Masses 1, 5 and 5 with charges 3, 1 and 1 in a 2D trap, at coupling 0.2

In the 2D continuum (ħ = 1), with no exchange symmetry imposed,
H = p₁²/2 + p₂²/10 + p₃²/10 + 3r₁²/2 + r₂²/2 + r₃²/2 + 0.6/r₁₂ + 0.6/r₁₃ + 0.2/r₂₃.
Bound the lowest energy E.

Final and intermediate bounds are rounded outwards (lower ones down, upper ones up), with their coefficients rounded in the safe direction. Gaps come from the printed bounds.

1. No repulsion. Dropping the positive repulsion leaves independent oscillators, so E ≥ (√3 + √5/5 + √5/5) ≥ 2.626.

2. Tangents. By convexity in r², g/r ≥ 3g/(2d) − gr²/(2d³):
d = 1.2: 0.6/r₁₂ ≥ 0.75 − 0.348r₁₂²/2
d = 1.2: 0.6/r₁₃ ≥ 0.75 − 0.348r₁₃²/2
d = 1.2: 0.2/r₂₃ ≥ 0.25 − 0.116r₂₃²/2
The potential is then at least 1.75 + Σ Kᵢⱼrᵢ·rⱼ/2, with K = [2.304, 0.348, 0.348; 0.348, 0.536, 0.116; 0.348, 0.116, 0.536].

3. A sum of squares. For symmetric B and the mass matrix M, Σ ‖(∇ⱼ + (Br)ⱼ)ψ‖²/(2mⱼ) ≥ 0 says that the kinetic energy plus r·BM⁻¹Br/2 is at least Σ Bᵢᵢ/mᵢ. B = [1.51, 0.19, 0.19; 0.19, 1.56, 0.13; 0.19, 0.13, 1.56] leaves
K − BM⁻¹B = [0.00946, −0.00312, −0.00312; −0.00312, 0.0098, −0.00122; −0.00312, −0.00122, 0.0098],
which is diagonally dominant, hence nonnegative. Dropping it, E ≥ 1.75 + (1.51 + 1.56/5 + 1.56/5) = 3.884.

4. A Gaussian trial state. In exp(−r·Cr/20), ⟨pᵢ²⟩ = Cᵢᵢ/10, and each Cartesian component has the covariance 5C⁻¹. A component of rᵢⱼ has the variance σ² = 5(C⁻¹ᵢᵢ + C⁻¹ⱼⱼ − 2C⁻¹ᵢⱼ), and ⟨1/rᵢⱼ⟩ = √(π/2)/σ. Take C = [14, 3, 3; 3, 13, 2; 3, 2, 13], whose leading minors are 14, 173, 2112, with C⁻¹ = [165, −33, −33; −33, 173, −19; −33, −19, 173]/2112.
Kinetic energy: 0.05(14 + 13/5 + 13/5) = 0.96
Trap: 5(3·165 + 173 + 173)/2112 ≤ 1.9911
Repulsion: √(211.2π)·(0.6/√404 + 0.6/√404 + 0.2/√384) ≤ 1.8008
So E ≤ 0.96 + 1.9911 + 1.8008 ≤ 4.752.

Result: 3.884 ≤ E ≤ 4.752. The gap is 40.8% of the trial energy's rise above step 1, 2.126.

Second case. With no exchange symmetry imposed,
H = p₁²/2 + p₂²/10 + p₃²/10 + 3r₁²/2 + r₂²/2 + r₃²/2 + 1.5/r₁₂ + 1.5/r₁₃ + 0.5/r₂₃.

1. No repulsion. As in the last case.

2. Tangents. By convexity in r², g/r ≥ 3g/(2d) − gr²/(2d³):
d = 1.45: 1.5/r₁₂ ≥ 1.5517 − 0.493r₁₂²/2
d = 1.4: 1.5/r₁₃ ≥ 1.6071 − 0.547r₁₃²/2
d = 1.5: 0.5/r₂₃ ≥ 0.5 − 0.149r₂₃²/2
The potential is then at least 3.6588 + Σ Kᵢⱼrᵢ·rⱼ/2, with K = [1.96, 0.493, 0.547; 0.493, 0.358, 0.149; 0.547, 0.149, 0.304].

3. A sum of squares. B = [1.38, 0.3, 0.34; 0.3, 1.14, 0.11; 0.34, 0.11, 0.94] leaves
K − BM⁻¹B = [0.01448, 0.00312, 0.00728; 0.00312, 0.00566, 0.00124; 0.00728, 0.00124, 0.00926],
which is diagonally dominant, hence nonnegative. Dropping it, E ≥ 3.6588 + (1.38 + 1.14/5 + 0.94/5) ≥ 5.454.

4. A Gaussian trial state. Take C = [14, 4, 4; 4, 8, 2; 4, 2, 8], whose leading minors are 14, 96, 648, with C⁻¹ = [60, −24, −24; −24, 96, −12; −24, −12, 96]/648.
Kinetic energy: 0.05(14 + 8/5 + 8/5) = 0.86
Trap: 5(3·60 + 96 + 96)/648 ≤ 2.8704
Repulsion: √(64.8π)·(1.5/√204 + 1.5/√204 + 0.5/√216) ≤ 3.4823
So E ≤ 0.86 + 2.8704 + 3.4823 ≤ 7.213.

Result: 5.454 ≤ E ≤ 7.213. The gap is 38.3% of the trial energy's rise above step 1, 4.587.

Third case. With no exchange symmetry imposed,
H = p₁²/2 + p₂²/10 + p₃²/10 + 3r₁²/2 + r₂²/2 + r₃²/2 + 3/r₁₂ + 3/r₁₃ + 1/r₂₃.

1. No repulsion. As in the last case.

2. Tangents. By convexity in r², g/r ≥ 3g/(2d) − gr²/(2d³):
d = 1.8: 3/r₁₂ ≥ 2.5 − 0.515r₁₂²/2
d = 1.8: 3/r₁₃ ≥ 2.5 − 0.515r₁₃²/2
d = 1.8: 1/r₂₃ ≥ 0.8333 − 0.172r₂₃²/2
The potential is then at least 5.8333 + Σ Kᵢⱼrᵢ·rⱼ/2, with K = [1.97, 0.515, 0.515; 0.515, 0.313, 0.172; 0.515, 0.172, 0.313].

3. A sum of squares. B = [1.38, 0.32, 0.32; 0.32, 0.98, 0.18; 0.32, 0.18, 0.98] leaves
K − BM⁻¹B = [0.02464, −0.00084, −0.00084; −0.00084, 0.01204, −0.00096; −0.00084, −0.00096, 0.01204],
which is diagonally dominant, hence nonnegative. Dropping it, E ≥ 5.8333 + (1.38 + 0.98/5 + 0.98/5) ≥ 7.605.

4. A Gaussian trial state. Take C = [13, 4, 4; 4, 7, 1; 4, 1, 6], whose leading minors are 13, 75, 357, with C⁻¹ = [41, −20, −24; −20, 62, 3; −24, 3, 75]/357.
Kinetic energy: 0.05(13 + 7/5 + 6/5) = 0.78
Trap: 5(3·41 + 62 + 75)/357 ≤ 3.6415
Repulsion: √(35.7π)·(3/√143 + 3/√164 + 1/√131) ≤ 6.0630
So E ≤ 0.78 + 3.6415 + 6.0630 ≤ 10.485.

Result: 7.605 ≤ E ≤ 10.485. The gap is 36.6% of the trial energy's rise above step 1, 7.859.